Adding strictly correlated electrons to 9 sites of a kagome lattice

A finite lattice model has any number of electrons, at most one per site. Along two unit vectors at 60°, the sites are A (3,0), B (0,1), C (1,1), D (2,1), E (3,1), F (1,2), G (3,2), H (0,3), J (3,3):

       A
  B C D E
     F   G
    H     J

The gate-screened pair energy 120(1/r − 1/√(r² + 4)) is rounded to w = 66, 24, 18, 9, 7, 5, 4, 3 at squared distances r² = 1, 3, 4, 7, 9, 12, 13, 19. For 0 ≤ x ≤ 1 the mean occupations are ρ = A 0.3, B 0.5, C 0.7, D 0.7, E 0.4, F 0.9, G x, H 0.9, J x. A plan is a mixture of configurations (lists of occupied sites) with these means, and V(x) is the least mean repulsion of any plan.

The pair energies are
  B  C  D  E  F  G  H  J
A 9 24 66 66 18 18  7  7
B   66 18  7 24  4 18  3
C      66 18 66  9 24  5
D         66 66 24 18  9
E            24 66  9 18
F               18 66  9
G                   9 66
H                      7

Lower bounds. For a potential u on the sites, let c be the least of repulsion minus summed u over the 512 configurations. Averaging over a plan gives V(x) ≥ c + Σ u_i ρ_i(x), a line of slope u_G + u_J. Each u below is optimal at the stated x, and a configuration that attains c is in brackets.
1. At x = 0, u = (105, 112, 213, 210, 111, 219, 57, 114, 28) has c = 256 − 706 = −450 (ABCFG) and Σuρ = 727.7 + 85x, so V ≥ 277.7 + 85x.
2. At x = 1, u = (125, 116, 219, 234, 186, 234, 183, 127, 108) has c = 484 − 1127 = −643 (ABDFGHJ) and Σuρ = 811.9 + 291x, so V ≥ 168.9 + 291x.
3. Lines 1 and 2 cross at x ≈ 0.53, where u = (112, 115, 218, 219, 129, 228, 123, 121, 93) has c = 346 − 889 = −543 (ABCFGJ) and Σuρ = 762.7 + 216x, so V ≥ 219.7 + 216x.
4. Lines 1 and 3 cross at x ≈ 0.44, where u = (110, 112, 213, 217, 127, 223, 76, 118, 46) has c = 345 − 826 = −481 (ABDFHJ) and Σuρ = 747.7 + 122x, so V ≥ 266.7 + 122x.
5. Lines 2 and 3 cross at x ≈ 0.68, where u = (120, 115, 219, 227, 170, 229, 164, 122, 94) has c = 346 − 941 = −595 (ABCFGJ) and Σuρ = 789.6 + 258x, so V ≥ 194.6 + 258x.
6. Lines 1 and 4 cross at x ≈ 0.30, where u = (106, 111, 213, 211, 112, 219, 58, 115, 30) has c = 310 − 762 = −452 (ABDFH) and Σuρ = 729.5 + 88x, so V ≥ 277.5 + 88x.
7. Lines 3 and 5 cross at x ≈ 0.60, where u = (113, 115, 219, 220, 130, 229, 124, 122, 94) has c = 346 − 894 = −548 (ABCFGJ) and Σuρ = 766.6 + 218x, so V ≥ 218.6 + 218x.
8. Lines 2 and 5 cross at x ≈ 0.78, where u = (122, 115, 218, 231, 176, 233, 173, 124, 98) has c = 383 − 998 = −615 (ABDFGH) and Σuρ = 800.1 + 271x, so V ≥ 185.1 + 271x.
9. Lines 1 and 6 cross at x ≈ 0.07, where u = (106, 112, 214, 211, 112, 220, 58, 115, 29) has c = 256 − 710 = −454 (ABCFG) and Σuρ = 731.6 + 87x, so V ≥ 277.6 + 87x.
10. Lines 4 and 6 cross at x ≈ 0.32, where u = (111, 112, 215, 217, 125, 221, 71, 116, 42) has c = 259 − 734 = −475 (ACFGH) and Σuρ = 745 + 113x, so V ≥ 270 + 113x.
11. Lines 5 and 8 cross at x ≈ 0.73, where u = (120, 115, 218, 229, 172, 231, 169, 124, 96) has c = 383 − 988 = −605 (ABDFGH) and Σuρ = 794.7 + 265x, so V ≥ 189.7 + 265x.
12. Lines 2 and 8 cross at x = 0.81, where u = (125, 116, 219, 234, 184, 234, 181, 125, 106) has c = 484 − 1121 = −637 (ABDFGHJ) and Σuρ = 809.3 + 287x, so V ≥ 172.3 + 287x.
13. Lines 4 and 10 cross at x ≈ 0.37, where u = (110, 112, 213, 217, 126, 222, 75, 117, 45) has c = 345 − 823 = −478 (ABDFHJ) and Σuρ = 745.5 + 120x, so V ≥ 267.5 + 120x.
14. Lines 10 and 13 cross at x ≈ 0.36, where u = (111, 112, 214, 217, 125, 221, 72, 116, 43) has c = 345 − 820 = −475 (ABDFHJ) and Σuρ = 744.3 + 115x, so V ≥ 269.3 + 115x.

Upper bounds. At both ends, and wherever the highest line changes, a plan attains it:
x = 0: 0.3 ABDFH + 0.3 CDFH + 0.2 CEFH + 0.1 BCDEH + 0.1 BCEF costs 0.3·310 + 0.3·306 + 0.2·207 + 0.1·310 + 0.1·205 = 277.7.
Lines 1 and 9, x = 0.1/2 = 0.05: 0.25 ABDFH + 0.25 CDFH + 0.25 CEFH + 0.1 BCDEH + 0.05 ABCFG + 0.05 BCDFJ + 0.05 BDEFH costs 0.25·310 + 0.25·306 + 0.25·207 + 0.1·310 + 0.05·256 + 0.05·332 + 0.05·316 = 281.95.
Lines 9 and 6, x = 0.1: 0.2 ABDFH + 0.2 CDFH + 0.2 CEFH + 0.1 ACFGH + 0.1 BCDEH + 0.1 BCDFJ + 0.1 BDEFH costs 0.2·310 + 0.2·306 + 0.2·207 + 0.1·259 + 0.1·310 + 0.1·332 + 0.1·316 = 286.3.
Lines 6 and 10, x = 7.5/25 = 0.3: 0.3 ACFGH + 0.3 BDEFH + 0.2 CDFHJ + 0.1 BCDEH + 0.1 BCDFJ costs 0.3·259 + 0.3·316 + 0.2·336 + 0.1·310 + 0.1·332 = 303.9.
Lines 10 and 14, x = 0.7/2 = 0.35: 0.3 ACFGH + 0.3 BDEFH + 0.2 CDFHJ + 0.1 BCDEHJ + 0.05 BCDFG + 0.05 BCDFJ costs 0.3·259 + 0.3·316 + 0.2·336 + 0.1·352 + 0.05·361 + 0.05·332 = 309.55.
Lines 14 and 13, x = 1.8/5 = 0.36: 0.28 ACFGH + 0.28 BDEFH + 0.22 CDFHJ + 0.1 BCDEHJ + 0.08 BCDFG + 0.02 ABDFHJ + 0.02 BCEFJ costs 0.28·259 + 0.28·316 + 0.22·336 + 0.1·352 + 0.08·361 + 0.02·345 + 0.02·240 = 310.7.
Lines 13 and 4, x = 0.8/2 = 0.4: 0.2 ACFGH + 0.2 BDEFH + 0.2 CDFGH + 0.1 ABDFHJ + 0.1 BCDEHJ + 0.1 BCEFJ + 0.1 CDFHJ costs 0.2·259 + 0.2·316 + 0.2·366 + 0.1·345 + 0.1·352 + 0.1·240 + 0.1·336 = 315.5.
Lines 4 and 3, x = 47/94 = 0.5: 0.3 CDFGH + 0.2 ACFGH + 0.2 BDEFHJ + 0.1 ABDFHJ + 0.1 BCDEHJ + 0.1 BCEFJ costs 0.3·366 + 0.2·259 + 0.2·362 + 0.1·345 + 0.1·352 + 0.1·240 = 327.7.
Lines 3 and 7, x = 1.1/2 = 0.55: 0.25 ACFGH + 0.25 BDEFHJ + 0.2 CDFGH + 0.1 BCDEHJ + 0.1 BCDFGJ + 0.05 ABDFHJ + 0.05 CEFHJ costs 0.25·259 + 0.25·362 + 0.2·366 + 0.1·352 + 0.1·453 + 0.05·345 + 0.05·246 = 338.5.
Lines 7 and 5, x = 24/40 = 0.6: 0.3 BDEFHJ + 0.2 ACFGH + 0.2 CDFGH + 0.1 ACFGHJ + 0.1 BCDEHJ + 0.1 BCDFGJ costs 0.3·362 + 0.2·259 + 0.2·366 + 0.1·353 + 0.1·352 + 0.1·453 = 349.4.
Lines 5 and 11, x = 4.9/7 = 0.7: 0.3 ACFGHJ + 0.3 BDEFHJ + 0.2 CDFGH + 0.1 BCDEGH + 0.1 BCDFGJ costs 0.3·353 + 0.3·362 + 0.2·366 + 0.1·422 + 0.1·453 = 375.2.
Lines 11 and 8, x = 4.6/6 = 23/30: 7/30 ACFGHJ + 7/30 BDEFHJ + 0.2 CDFGHJ + 0.1 BCDEGH + 0.1 BCDFGJ + 1/15 ABDFGH + 1/15 CEFGH costs (7/30)·353 + (7/30)·362 + 0.2·462 + 0.1·422 + 0.1·453 + (1/15)·383 + (1/15)·309 = 5893/15.
Lines 8 and 12, x = 12.8/16 = 0.8: 0.3 ACFGHJ + 0.2 BDEFHJ + 0.2 CDFGHJ + 0.1 BCDEGH + 0.1 BCDFGJ + 0.1 BDEFGH costs 0.3·353 + 0.2·362 + 0.2·462 + 0.1·422 + 0.1·453 + 0.1·437 = 401.9.
Lines 12 and 2, x = 3.4/4 = 0.85: 0.3 CDFGHJ + 0.2 ACFGHJ + 0.15 BDEFHJ + 0.1 ABDFGHJ + 0.1 BCDEGH + 0.1 BCEFGJ + 0.05 BDEFGH costs 0.3·462 + 0.2·353 + 0.15·362 + 0.1·484 + 0.1·422 + 0.1·403 + 0.05·437 = 416.25.
x = 1: 0.3 ABDFGHJ + 0.3 CDFGHJ + 0.2 CEFGHJ + 0.1 BCDEGHJ + 0.1 BCEFGJ costs 0.3·484 + 0.3·462 + 0.2·414 + 0.1·530 + 0.1·403 = 459.9.
Mixing neighbouring plans attains it in between, so V is exact throughout. Its greatest sag below its end-to-end chord is 41.1, and relative to that the largest gap was 27% with 2 lines, 13% with 3, 8.1% with 4, 1.7% with 5, 1.5% with 6 or 7, 1.1% with 8 or 9, 0.52% with 10, 0.39% with 11, 0.16% with 12 and 0.035% with 13.

At a kink two potentials are optimal, so their difference stops a combination of counts n from fluctuating:
x | slope | in every optimal plan
0.05 | 85 → 87 | n(ACDEFGHJ) = 4
0.1 | 87 → 88 | n(J) − n(BCF) = −2
0.3 | 88 → 113 | 13n(EG) + 12n(J) + 6n(D) + 5n(A) + 2n(CF) + n(BH) = 23, and also n(EGJ) = 1
0.35 | 113 → 115 | n(GJ) − n(C) = 0
0.36 | 115 → 120 | 3n(G) + 2n(J) + n(EFH) − n(AC) = 3
0.4 | 120 → 122 | n(EFGHJ) = 3
0.5 | 122 → 216 | 47n(GJ) + 5n(CF) + 3n(BH) + 2n(ADE) = 62, and also n(GJ) = 1
0.55 | 216 → 218 | n(ACDEFGHJ) = 5
0.6 | 218 → 258 | 40n(EG) + 7n(AD) = 47
0.7 | 258 → 265 | 5n(G) + 2n(DEFHJ) − n(C) = 10, and also n(CDEFGHJ) = 5
23/30 | 265 → 271 | 2n(EG) + n(ADFJ) = 5
0.8 | 271 → 287 | 8n(EGJ) + 3n(AD) + n(BCFH) = 22, and also n(EGJ) = 2
0.85 | 287 → 291 | n(EGHJ) = 3
For any bias b between 122 and 216, V(x) − bx is least at x = 0.5. Of the slope's overall rise of 206, the kinks where the total number is sharp carry 25 at x = 0.3 (five electrons) and 16 at x = 0.8 (six electrons).